Stretching zero-point energy of difluoro(vinyl)borane

Consider the 7 bonds of difluoro(vinyl)borane (SMILES C=CB(F)F), with the dihedral F–B–C–C near 0°, leaving out all other motion: 1 is B–F (1.327 Å, a = 2.03 Å⁻¹); 2 is C–B (1.550 Å, a = 1.65 Å⁻¹); 3 is C–C (1.343 Å, a = 1.84 Å⁻¹); 4 is B–F (1.325 Å, a = 2.05 Å⁻¹); 5 is C–H (1.096 Å, a = 1.93 Å⁻¹); 6 is C–H (1.095 Å, a = 1.92 Å⁻¹); 7 is C–H (1.095 Å, a = 1.91 Å⁻¹). With Δrᵢ a bond's extension and aᵢ its Morse parameter, let xᵢ = aᵢΔrᵢ ∈ ℝ, pᵢ = −i∂/∂xᵢ and yᵢ = 1 − exp(−xᵢ). Wilson's kinetic matrix and B3LYP/def2-SVP force constants, rounded and without couplings under 0.4%, give symmetric matrices g and f. In cm⁻¹, H = p·gp + y·fy, with

p·gp = 9.97p₁² + 7.99p₂² + 9.51p₃² + 10.2p₄² + 67.5p₅² + 66.8p₆² + 66.1p₇² − 5.4(p₁p₂ + p₂p₄) − 5.7p₁p₄ − 4.5p₂p₃ − 4.3p₂p₅ − 4.8p₃p₅ − 5.3p₃p₆ − 5.1p₃p₇ − 4.6p₆p₇,
y·fy = 42200y₁² + 40700y₂² + 71400y₃² + 42000y₄² + 37000y₅² + 37900y₆² + 38400y₇² + 5700y₁y₂ − 800y₁y₃ + 8600y₁y₄ + 3300y₂y₃ + 5100y₂y₄ + 1200y₃y₅ + 1100y₃y₆ + 1300y₃y₇.

Bound its lowest eigenvalue E. All claims are about this model, not about experiment.

Bounds, including any figure marked "at least", are rounded outwards (lower ones down, upper ones up); within lower bounds, ε and d·η/2 are rounded up, and the bonds' energies down. The percentages below come from the printed numbers.

Uncoupled, each bond would be a Morse oscillator with energy √(gᵢᵢfᵢᵢ) − gᵢᵢ/4, in all 646.148 + 568.259 + 821.646 + 651.973 + 1563.473 + 1574.438 + 1576.660 = 7402.597. Since |2gᵢⱼpᵢpⱼ| ≤ ε(gᵢᵢpᵢ² + gⱼⱼpⱼ²) for ε = |gᵢⱼ|/√(gᵢᵢgⱼⱼ), and likewise for f, paying for the cross terms leaves the shares (0.414, 0.045, 0.438, 0.417, 0.812, 0.859, 0.863) of the gᵢᵢ and (0.82, 0.838, 0.925, 0.835, 0.988, 0.989, 0.987) of the fᵢᵢ. So E ≥ 376.89 + 110.64 + 523.46 + 385.15 + 1401.79 + 1452.22 + 1456.12 = 5706.27, and with one quantum in bond 2 the next level is at least 5927.03.

Completing a square with any vector field F(x) gives p·gp ≥ div F − F·g⁻¹F. Take F = N(y − η) for a matrix N with diagonal d, so that div F = Σdᵢ(1 − yᵢ), and put η = f⁻¹d/2. What remains is a quadratic form, and

E ≥ tr N − d·η/2 whenever f − Nᵀg⁻¹N ⪰ 0.

For N = diag(416.8, 247.5, 529, 423.8, 1442, 1489.5, 1494.9) that matrix has the pivots 18600, 28100, 35500, 14000, 3020, 2870, 4.39, and E ≥ 6043.5 − 46.11. The choice N = √(gf) makes the matrix vanish. Its trace is half the sum of the harmonic frequencies 798.5, 1312.6, 1398.7, 1654.3, 3135.8, 3166.2, 3239.0, which before their rounding is at least 7352.50. It has d = (622.28, 531.07, 810.40, 628.85, 1578.64, 1589.59, 1591.68) and η = (0.00639, 0.00546, 0.00506, 0.00650, 0.0213, 0.0209, 0.0206), whose unrounded values give d·η/2 ≤ 57.35.

From above, take the product of exp(−bᵢ(1 − mᵢ)xᵢ + bᵢyᵢ), with b = (65.06, 71.37, 86.65, 64.17, 23.41, 23.82, 24.1) and means ⟨y⟩ = m = (0.00665, 0.00591, 0.00514, 0.00675, 0.0213, 0.0209, 0.0207). Its energy is 3672.80 (kinetic) + 3673.08 (variances) + 58.16 (m·fm). Ritz's method multiplies it by polynomials in y. Each distance below is to the best opposite bound, 7295.15 or 7295.52, relative to the anharmonic correction 57.35.

method | bound | distance | time
N diagonal | ≥ 5997.39 | 2260% | 30 ms
N on bonds that meet (25 entries) | ≥ 7274.3 | 37% | 50 ms
N full (49 entries) | ≥ 7295.15 | 0.65% | 20 ms
degree 0 (1 function) | ≤ 7404.1 | 190% | 40 ms
degree 2 (36 functions) | ≤ 7305.9 | 19% | 50 ms
degree 4 (330 functions) | ≤ 7296.7 | 2.7% | 60 ms
degree 6 (1716 functions) | ≤ 7295.64 | 0.85% | 100 ms
degree 8 (6435 functions) | ≤ 7295.52 | 0.65% | 300 ms

Temple's inequality cannot start, since 5927.03 is 1370 below the trial energy. So 7295.15 ≤ E ≤ 7295.52 for difluoro(vinyl)borane, and the uncoupled value is too high by at least 100.

Forcing some entries of N to zero, and maximizing its trace again, shows what the 5 kinds of pair with the largest |NᵢⱼNⱼᵢ| are worth; the loss is the fall in the lower bound. Couplings are relative to the geometric mean of the diagonal, and the correlation of the y's is the Ritz state's.

pairs | bonds | in g | in f | correlation | loss
(2,4) | C–B, B–F | −0.299 | 0.062 | −0.196 | 170
(1,2) | B–F, C–B | −0.303 | 0.069 | −0.202 | 160
(2,3) | C–B, C–C | −0.258 | 0.031 | −0.153 | 140
(1,4) | B–F, B–F | −0.283 | 0.102 | −0.203 | 140
(3,6) | C–C, C–H | −0.105 | 0.011 | −0.056 | 98

For other masses, recalculate the full N, and the Ritz value at degree 8 with b and m adapted to the new g. A deuteron on bond 5 makes g₅₅ = 36.37 and 6878.38 ≤ E ≤ 6878.75. A deuteron on bond 6 makes g₆₆ = 35.99 and 6876.95 ≤ E ≤ 6877.32. A deuteron on bond 7 makes g₇₇ = 35.61 and 6876.39 ≤ E ≤ 6876.76. In this model deuterium therefore prefers bond 7 (C–H), by at least 0.19 cm⁻¹.

Gaps and ratios use the printed bounds unless stated. Intermediate decimals and uncertified values are each rounded from full precision. The final lower bound is that of the full N, kept to eight decimals.